Density-matrix bounds for H₂CNSH as the orbital space grows

The model geometry is planar Cs, with these bond lengths in Å: C–N 1.27; N–S 1.70; C–H1 1.10; C–H2 1.09; S–H3 1.34. Angles: S–N–C 118°, H1–C–N 125°, H2–C–N 117°, H3–S–N 95°. Dihedrals: S–N–C–H1 0°, H3–S–N–C 180°. H(M) is the Coulomb Hamiltonian of 10 electrons in the 5 highest filled orbitals of restricted Hartree–Fock/cc-pVDZ and the first M − 5 of their MP2 natural virtual orbitals, with 11 inner orbitals (10 a′, 1 a″) kept full. This finite model is defined by its integrals in double precision, and its lower bounds say nothing about the continuum.

Orbitals (Cs labels; main atomic weights; outer means beyond the valence shells):
1 (a′): σ(C–N, N–S); N 2p 40%, C 2p 21%, S 3p 19%
2 (a′): σ(S–H3); S 3p 43%, H3 1s 18%, C 2p 12%
3 (a″): π(C–N, N–S); N 2p 47%, S 3p 26%
4 (a′): mixed; N 2p 48%, S 3p 24%
5 (a″): mixed π; S 3p 70%, C 2p 20%
6 (a″): π*(C–N); C 2p 52%, N 2p 43%
7 (a′): σ*(N–S); S 3p 44%, N 2p 32%, non-valence 14%
8 (a′), 9 (a′): partly outer
10 (a″), 11 (a″): outer S d

E(M) is its lowest singlet eigenvalue, in millihartree (mEh) from the Hartree–Fock determinant Φ, at −491.5523 hartree. How tight are the lower bounds at M = 6, 7, 8, 9, 10 and 11, and does a bound for one space hold in the next?

Energy bounds are rounded outwards (lower ones down, upper ones up), and the tabulated MP2, CCSD and CCSD(T) energies towards E. The gaps and percentages that follow come from the printed numbers, and are rounded up where marked ≤.

⟨H⟩ is linear in the one- and two-electron density matrices (the moments), so its minimum under conditions that every state obeys is a lower bound, here certified in interval arithmetic. The minimizing moments are called the optimum. With annihilators a, occupations n = a†a and their total N, ⟨B†B⟩ ≥ 0 for any linear combination B of monomials aa (D), a†a† (Q) or a†a (G). For aaa (T1) or a†aa (T2), the three-electron terms cancel in ⟨B†B + BB†⟩ ≥ 0. The moments are spin-invariant, and obey the sum rules ⟨X(N − 10)⟩ = ⟨XS_z⟩ = 0 for X = 1 or a†a.

The MP2 occupations of orbitals 6 to 11 are 0.041, 0.020, 0.016, 0.013, 0.010, 0.0090. Full CI gives the trial states Ψ, which are numerically exact.
M | determinants | totally symmetric singlet functions | distinct moments | E ≤
6 | C(6,5)² = 36 | 12 | 201 | −31.1127
7 | C(7,5)² = 441 | 104 | 353 | −44.8555
8 | C(8,5)² = 3,136 | 606 | 583 | −59.4570
9 | C(9,5)² = 15,876 | 2,688 | 918 | −79.019
10 | C(10,5)² = 63,504 | 9,772 | 1,358 | −93.62
11 | C(11,5)² = 213,444 | 30,592 | 1,957 | −106.85

Lower bounds, each with its gap over the correlation energy −E(M) and its seconds (– was not run):
M | DQ | DQG | DQG+T1 | DQG+T1+T2
6 | −31.1128 (≤ 0.00033%, 0.04) | −31.1128 (≤ 0.00033%, 0.07) | −31.1128 (≤ 0.00033%, 0.1) | −31.1128 (≤ 0.00033%, 0.5)
7 | −96.3 (115%, 0.05) | −46.249 (3.1%, 0.1) | −45.890 (2.3%, 0.2) | −44.8988 (0.097%, 1.4)
8 | −239.1 (302%, 0.1) | −65.26 (9.8%, 0.2) | −62.97 (5.9%, 0.5) | −59.6302 (0.29%, 4.1)
9 | −497 (529%, 0.3) | −88.02 (11%, 0.5) | −82.83 (4.8%, 1.3) | −79.320 (0.38%, 12)
10 | −889 (850%, 1.1) | −108.34 (16%, 1.3) | −100.15 (7.0%, 3.1) | –
11 | −1044 (877%, 2.2) | −126.00 (18%, 3.2) | −116.77 (9.3%, 7.0) | –
At M = 6 there are only two holes, for which Q is exact.

At M = 7 (moments are uncertified), the DQG optimum violates T2, for example on orbitals 3 [π(C–N, N–S)], 5 [mixed π] and 6 [π*(C–N)]. Take B₁ = a†₃↓a₆↑a₅↑ and B₂ = a†₅↓a₆↑a₃↑ (braces are anticommutators).
rounded mean of | Ψ | DQG
{B₁†, B₁} = (1−n₃↓)n₅↑n₆↑ + n₃↓(1−n₅↑)(1−n₆↑) = n₃↓ − n₃↓n₅↑ − n₃↓n₆↑ + n₅↑n₆↑ | 0.01444 | 0.01379
{B₂†, B₂} = n₃↑(1−n₅↓)n₆↑ + (1−n₃↑)n₅↓(1−n₆↑) | 0.00651 | 0.00645
{B₁†, B₂} = −[n₆↑ + (1−n₆↑)]a†₅↑a†₅↓a₃↓a₃↑ = −a†₅↑a†₅↓a₃↓a₃↑ | −0.00953 | −0.00961
In the last column the cross term's size exceeds the Cauchy–Schwarz limit √(0.01379×0.00645) = 0.00943. For B = 2B₁ + 3B₂, ⟨B†B + BB†⟩ = 4×0.01379 + 9×0.00645 − 12×0.00961 = −0.00211, against 0.00199 in Ψ. Alone, this 2×2 block gives E ≥ −46.245, closing 0.3% of the gap.

At M = 8, the DQG optimum violates T1, for example on orbitals 1 [σ(C–N, N–S)], 4 [mixed], 5 [mixed π] and 8 [partly outer]. Take B₁ = a₈↑a₅↓a₅↑, B₂ = a₈↑a₁↓a₁↑ and B₃ = a₈↑a₄↑a₁↓.
rounded mean of | Ψ | DQG
{B₁†, B₁} = n₅↑n₅↓n₈↑ + (1−n₅↑)(1−n₅↓)(1−n₈↑) = 1 − n₅↑ − n₅↓ − n₈↑ + n₅↑n₅↓ + n₅↑n₈↑ + n₅↓n₈↑ | 0.0109 | 0.0087
{B₂†, B₂} = n₁↑n₁↓n₈↑ + (1−n₁↑)(1−n₁↓)(1−n₈↑) | 0.0042 | 0.0033
{B₃†, B₃} = n₁↓n₄↑n₈↑ + (1−n₁↓)(1−n₄↑)(1−n₈↑) | 0.0037 | 0.0021
{B₁†, B₂} = [n₈↑ + (1−n₈↑)]a†₅↑a†₅↓a₁↓a₁↑ = a†₅↑a†₅↓a₁↓a₁↑ | 0.0023 | 0.0034
{B₁†, B₃} = [n₈↑ + (1−n₈↑)]a†₅↑a†₅↓a₄↑a₁↓ = a†₅↑a†₅↓a₄↑a₁↓ | −0.0004 | −0.0008
{B₂†, B₃} = −[n₁↓n₈↑ − (1−n₁↓)(1−n₈↑)]a†₁↑a₄↑ = (1 − n₁↓ − n₈↑)a†₁↑a₄↑ | 0.0019 | 0.0027
For B = B₁ − 2B₂ + 2B₃, the last column gives ⟨B†B + BB†⟩ = 0.0087 + 4×0.0033 + 4×0.0021 − 4×0.0034 − 4×0.0008 − 8×0.0027 = −0.0081, against 0.0165 in Ψ. Alone, this 3×3 block gives E ≥ −65.20, closing 1.0% of the gap.

At M = 8, the DQG optimum violates T2, for example on orbitals 1 [σ(C–N, N–S)], 4 [mixed], 7 [σ*(N–S)] and 8 [partly outer]. Take B₁ = a†₇↓a₈↑a₄↑, B₂ = a†₇↓a₈↑a₁↑ and B₃ = a†₈↓a₇↑a₄↑, with {B₂†, B₃} = 0.
rounded mean of | Ψ | DQG
{B₁†, B₁} = n₄↑(1−n₇↓)n₈↑ + (1−n₄↑)n₇↓(1−n₈↑) = n₇↓ − n₄↑n₇↓ + n₄↑n₈↑ − n₇↓n₈↑ | 0.0067 | 0.0056
{B₂†, B₂} = n₁↑(1−n₇↓)n₈↑ + (1−n₁↑)n₇↓(1−n₈↑) | 0.0042 | 0.0029
{B₃†, B₃} = n₄↑n₇↑(1−n₈↓) + (1−n₄↑)(1−n₇↑)n₈↓ | 0.0037 | 0.0028
{B₁†, B₂} = [(1−n₇↓)n₈↑ − n₇↓(1−n₈↑)]a†₄↑a₁↑ = −(n₇↓ − n₈↑)a†₄↑a₁↑ | −0.0035 | −0.0041
{B₁†, B₃} = −[n₄↑ + (1−n₄↑)]a†₈↑a†₈↓a₇↓a₇↑ = −a†₈↑a†₈↓a₇↓a₇↑ | −0.0021 | −0.0031
For B = B₁ + B₂ + B₃, the last column gives ⟨B†B + BB†⟩ = 0.0056 + 0.0029 + 0.0028 − 2×0.0041 − 2×0.0031 = −0.0031, against 0.0034 in Ψ. Alone, this 3×3 block gives E ≥ −65.15, closing 1.9% of the gap.

At M = 9, the DQG optimum violates T1, for example on orbitals 2 [σ(S–H3)], 4 [mixed], 7 [σ*(N–S)] and 8 [partly outer]. Take B₁ = a₈↑a₄↑a₂↑ and B₂ = a₇↑a₄↑a₂↑.
rounded mean of | Ψ | DQG
{B₁†, B₁} = n₂↑n₄↑n₈↑ + (1−n₂↑)(1−n₄↑)(1−n₈↑) = 1 − n₂↑ − n₄↑ − n₈↑ + n₂↑n₄↑ + n₂↑n₈↑ + n₄↑n₈↑ | 0.0040 | 0.0026
{B₂†, B₂} = n₂↑n₄↑n₇↑ + (1−n₂↑)(1−n₄↑)(1−n₇↑) | 0.0035 | 0.0016
{B₁†, B₂} = [n₂↑n₄↑ − (1−n₂↑)(1−n₄↑)]a†₈↑a₇↑ = −(1 − n₂↑ − n₄↑)a†₈↑a₇↑ | 0.0031 | 0.0036
In the last column the cross term's size exceeds the Cauchy–Schwarz limit √(0.0026×0.0016) = 0.0020. For B = B₁ − B₂, ⟨B†B + BB†⟩ = 0.0026 + 0.0016 − 2×0.0036 = −0.0030, against 0.0013 in Ψ. Alone, this 2×2 block gives E ≥ −87.96, closing 0.7% of the gap.

The best bounds enclose the fall in E at each step. The last two columns name the first trial state that lies below the smaller space's lower bound.
step | at least | at most | undercuts DQG | undercuts DQ
6 → 7 | −31.1128 − (−44.8555) = 13.7427 | −31.1127 − (−44.8988) = 13.7861 | M = 7 | M = 7
7 → 8 | −44.8988 − (−59.4570) = 14.5582 | −44.8555 − (−59.6302) = 14.7747 | M = 8 | M = 11
8 → 9 | −59.6302 − (−79.019) = 19.3888 | −59.4570 − (−79.320) = 19.863 | M = 9 | none here
9 → 10 | −79.320 − (−93.62) = 14.3 | −79.019 − (−100.15) = 21.131 | M = 10 | none here
10 → 11 | −100.15 − (−106.85) = 6.7 | −93.62 − (−116.77) = 23.15 | none here | none here
So a bound does not carry over: the best one for M = 6, 7, 8, 9 or 10 is provably false in the next space.

Floating-point approximations, and the side of E(M) on which the bounds put them:
M | MP2 | CCSD | CCSD(T)
6 | −17.3 above | −31.1127 undecided | −31.1127 undecided
7 | −29.2 above | −44.61 above | −44.770 above
8 | −45.1 above | −58.98 above | −59.258 above
9 | −62.9 above | −78.43 above | −78.72 above
10 | −76.5 above | −92.78 above | −93.27 above
11 | −88.5 above | −105.76 above | −106.45 above
With all 45 virtual orbitals, MP2 gives −192.7.